Ground-state bootstrap of a soft mode with two components

On the whole of ℝ², with ħ = 1, H = ½(p_x² + p_y²) + V and
  V = (x² + y²) − 0.25(x² + y²)² + 0.5(x² + y²)³ − 0.5(x³ − 3xy²) − 0.5xy.
Bound the ground energy E₀ on both sides.

Bounds, including derived ones, are rounded outwards (lower ones down, upper ones up). Widths, growth factors and percentages come from the printed numbers, and keep two significant digits.

Expanded, V = 0.5x⁶ + 1.5x⁴y² + 1.5x²y⁴ + 0.5y⁶ − 0.25x⁴ − 0.5x²y² − 0.25y⁴ − 0.5x³ + 1.5xy² + x² − 0.5xy + y². The partial derivatives of V are
  V_x = 3x⁵ + 6x³y² + 3xy⁴ − x³ − xy² − 1.5x² + 1.5y² + 2x − 0.5y
  V_y = 3x⁴y + 6x²y³ + 3y⁵ − x²y − y³ + 3xy − 0.5x + 2y
Stationarity, ⟨[H, O]⟩ = 0, gives
  O = xp_x: ⟨p_x²⟩ = 3⟨x⁶⟩ + 6⟨x⁴y²⟩ + 3⟨x²y⁴⟩ − ⟨x⁴⟩ − ⟨x²y²⟩ − 1.5⟨x³⟩ + 1.5⟨xy²⟩ + 2⟨x²⟩ − 0.5⟨xy⟩
  O = yp_y: ⟨p_y²⟩ = 3⟨x⁴y²⟩ + 6⟨x²y⁴⟩ + 3⟨y⁶⟩ − ⟨x²y²⟩ − ⟨y⁴⟩ + 3⟨xy²⟩ − 0.5⟨xy⟩ + 2⟨y²⟩
  O = p_x: 3⟨x⁵⟩ + 6⟨x³y²⟩ + 3⟨xy⁴⟩ − ⟨x³⟩ − ⟨xy²⟩ − 1.5⟨x²⟩ + 1.5⟨y²⟩ + 2⟨x⟩ − 0.5⟨y⟩ = 0
  O = p_y: 3⟨x⁴y⟩ + 6⟨x²y³⟩ + 3⟨y⁵⟩ − ⟨x²y⟩ − ⟨y³⟩ + 3⟨xy⟩ − 0.5⟨x⟩ + 2⟨y⟩ = 0
So E₀ = ⟨ε⟩, with ε = 2x⁶ + 6x⁴y² + 6x²y⁴ + 2y⁶ − 0.75x⁴ − 1.5x²y² − 0.75y⁴ − 1.25x³ + 3.75xy² + 2x² − xy + 2y².

Every state has ⟨O†O⟩ ≥ 0, and the ground state also has ⟨O†[H, O]⟩ ≥ 0, as O cannot lower its energy. For O = ∂_x + W, with a polynomial W, these are ⟨P⟩ ≥ 0 and ⟨N⟩ ≥ 0, where
  P = xV_x + W² − W_x, N = ½V_xx − 2WV_x + 0.5|∇W|², and likewise in the other variables.

From below:
  O = ∂_x + 1.6x − 0.16y − 0.25x² − 0.01xy + 0.25y² + 0.38x³ + 0.03x²y + 0.37xy² + 0.06y³: P₁ = 3.1444x⁶ + 0.0228x⁵y + 6.2821x⁴y² + 0.0678x³y³ + 3.1405x²y⁴ + 0.0444xy⁵ + 0.0036y⁶ − 0.19x⁵ − 0.0226x⁴y + 0.0044x³y² − 0.0224x²y³ + 0.1838xy⁴ + 0.03y⁵ + 0.2785x⁴ − 0.0206x³y + 0.0495x²y² + 0.0686xy³ + 0.0433y⁴ − 2.3x³ + 0.048x²y + 2.3032xy² − 0.08y³ + 3.42x² − 1.072xy − 0.3444y² + 0.5x + 0.01y − 1.6
  O = ∂_y + 0.01 − 0.16x + 1.6y + 0.01x² + 0.5xy + 0.01y² + 0.06x³ + 0.37x²y + 0.03xy² + 0.38y³: P₂ = 0.0036x⁶ + 0.0444x⁵y + 3.1405x⁴y² + 0.0678x³y³ + 6.2821x²y⁴ + 0.0228xy⁵ + 3.1444y⁶ + 0.0012x⁵ + 0.0674x⁴y + 0.3718x³y² + 0.045x²y³ + 0.3806xy⁴ + 0.0076y⁵ − 0.0191x⁴ + 0.0836x³y + 0.4246x²y² − 0.0156xy³ + 0.2161y⁴ − 0.002x³ − 0.1206x²y + 4.5974xy² + 0.0396y³ − 0.3442x² − 1.062xy + 3.4202y² − 0.5032x + 0.012y − 1.5999
  ε − 0.5P₁ − 0.5P₂ = 0.426x⁶ − 0.0336x⁵y + 1.2887x⁴y² − 0.0678x³y³ + 1.2887x²y⁴ − 0.0336xy⁵ + 0.426y⁶ + 0.0944x⁵ − 0.0224x⁴y − 0.1881x³y² − 0.0113x²y³ − 0.2822xy⁴ − 0.0188y⁵ − 0.8797x⁴ − 0.0315x³y − 1.73705x²y² − 0.0265xy³ − 0.8797y⁴ − 0.099x³ + 0.0363x²y + 0.2997xy² + 0.0202y³ + 0.4621x² + 0.067xy + 0.4621y² + 0.0016x − 0.011y + 1.59995
This is 1.593 plus a sum of squares, whose exact Gram matrix has size 10.
Hence E₀ ≥ 1.593.

From above:
  O = ∂_x + 3.3x − 0.1y + 0.1xy − 0.1x²y + 0.1y³: N₃ = 0.6x⁷y + 0.6x⁵y³ − 0.6x³y⁵ − 0.6xy⁷ − 0.6x⁶y − 1.2x⁴y³ − 0.6x²y⁵ − 19.8x⁶ + 0.4x⁵y − 39.6x⁴y² + 1.2x³y³ − 19.8x²y⁴ + 0.8xy⁵ − 0.1x⁴y + 0.8x²y³ − 0.3y⁵ + 14.105x⁴ + 0.5x³y + 15.49x²y² − 0.9xy³ + 1.645y⁴ + 9.89x³ − 0.7x²y − 9.79xy² + 0.3y³ − 14.685x² + 3.04xy − 0.625y² − 1.51x + 0.33y + 6.45
  O = ∂_y − 0.1x + 3.3y − 0.1x² + 0.1x³ − 0.1xy²: N₄ = −0.6x⁷y − 0.6x⁵y³ + 0.6x³y⁵ + 0.6xy⁷ + 0.6x⁶y + 1.2x⁴y³ + 0.6x²y⁵ + 0.8x⁵y − 19.8x⁴y² + 1.2x³y³ − 39.6x²y⁴ + 0.4xy⁵ − 19.8y⁶ − 0.8x⁴y + 0.4x²y³ + 1.645x⁴ + 15.49x²y² + 0.2xy³ + 14.105y⁴ − 0.16x³ + x²y − 19.78xy² − 0.61x² + 3.04xy − 14.69y² + 1.52x + 6.45
  −ε − 0.16N₃ − 0.16N₄ + 0.02V_y = 1.168x⁶ − 0.192x⁵y + 3.504x⁴y² − 0.384x³y³ + 3.504x²y⁴ − 0.192xy⁵ + 1.168y⁶ + 0.204x⁴y − 0.072x²y³ + 0.108y⁵ − 1.77x⁴ − 0.08x³y − 3.4568x²y² + 0.112xy³ − 1.77y⁴ − 0.3068x³ − 0.068x²y + 0.9812xy² − 0.068y³ + 0.4472x² + 0.0872xy + 0.4504y² − 0.0116x − 0.0128y − 2.064
This is −2.57 plus a sum of squares, whose exact Gram matrix has size 9.
Hence E₀ ≤ 2.57.

Give weight 1 to x and y and weight 3 to each momentum. Both conditions, for all O up to a total weight, and stationarity, for products of two such O, form a semidefinite program in the moments. Its least and greatest ⟨H⟩ bound E₀, and its duals are checked exactly. The width between the bounds is relative to the zero-point energy, E₀ − min V ≈ 1.68.

constraints | free moments | lower | upper | width | seconds
⟨V⟩ with position moments only | 27 | −0.0001 | none | — | 0.01
weight 3, without ⟨O†[H, O]⟩ ≥ 0 | 24 | 1.603 | none | — | 0.02
weight 3 (12 operators) | 33 | 1.603 | 2.17 | 0.34 | 0.04
weight 4 (21 operators) | 60 | 1.660 | 1.718 | 0.035 | 0.2
weight 5 (33 operators) | 94 | 1.68342 | 1.6869 | 0.0021 | 0.9
weight 6 (51 operators) | 126 | 1.684267 | 1.68442 | 9.1×10⁻⁵ | 3
weight 7 (75 operators) | 177 | 1.68430584 | 1.68430608 | 1.4×10⁻⁷ | 12

Trial states give E₀ ≤ 1.703 (Hartree product) and E₀ ≤ 1.68430592 (44 oscillator states a variable). The bootstrap's upper bound passes the first at weight 5.

With constraints left out at weight 5, each bound's distance from the opposite end of the best interval, [1.68430584, 1.68430592], grows by the factor in brackets:

restriction | lower | upper
momenta appear in no product | 1.6762 (×9.1) | 2.09 (×160)
no O above weight 3 mixes variables | 1.662 (×25) | 1.81 (×48)
⟨O†O⟩ only to weight 4 | 1.662 (×25) | 1.716 (×12)
no O of weight 5 acts on x | 1.672 (×14) | 1.707 (×8.7)
no O of weight 5 acts on y | 1.669 (×17) | 1.709 (×9.5)

The same constraints bound other means. The further columns are uncertified.

mean of | certified at weight 5 | a loose optimum at weight 3, without ⟨O†[H, O]⟩ ≥ 0 | Hartree product state
x | [−0.0019, 0.0006] | −0.00072 | −0.0093
y | [−0.0080, −0.0055] | −0.0090 | −0.0011
x² | [0.2444, 0.2460] | 0.26 | 0.24
y² | [0.2444, 0.2461] | 0.26 | 0.24
xy | [0.0120, 0.0133] | 0.014 | 0 within 10⁻⁴
x⁴ | [0.1641, 0.1657] | 0.20 | 0.16
p_x² | [1.0545, 1.0579] | 1.00 | 1.07

The covariance of x and y is in [0.0119, 0.0134], so they are correlated. A Gaussian with variances 0.23 and 0.23 gives E₀ ≤ 1.7332, above the best upper bound by 2.9% of the zero-point energy. The harmonic approximation min V + ½Σω, with min V ≈ 0 and ω ≈ 1.22, 1.58, gives 1.4, which is provably too low.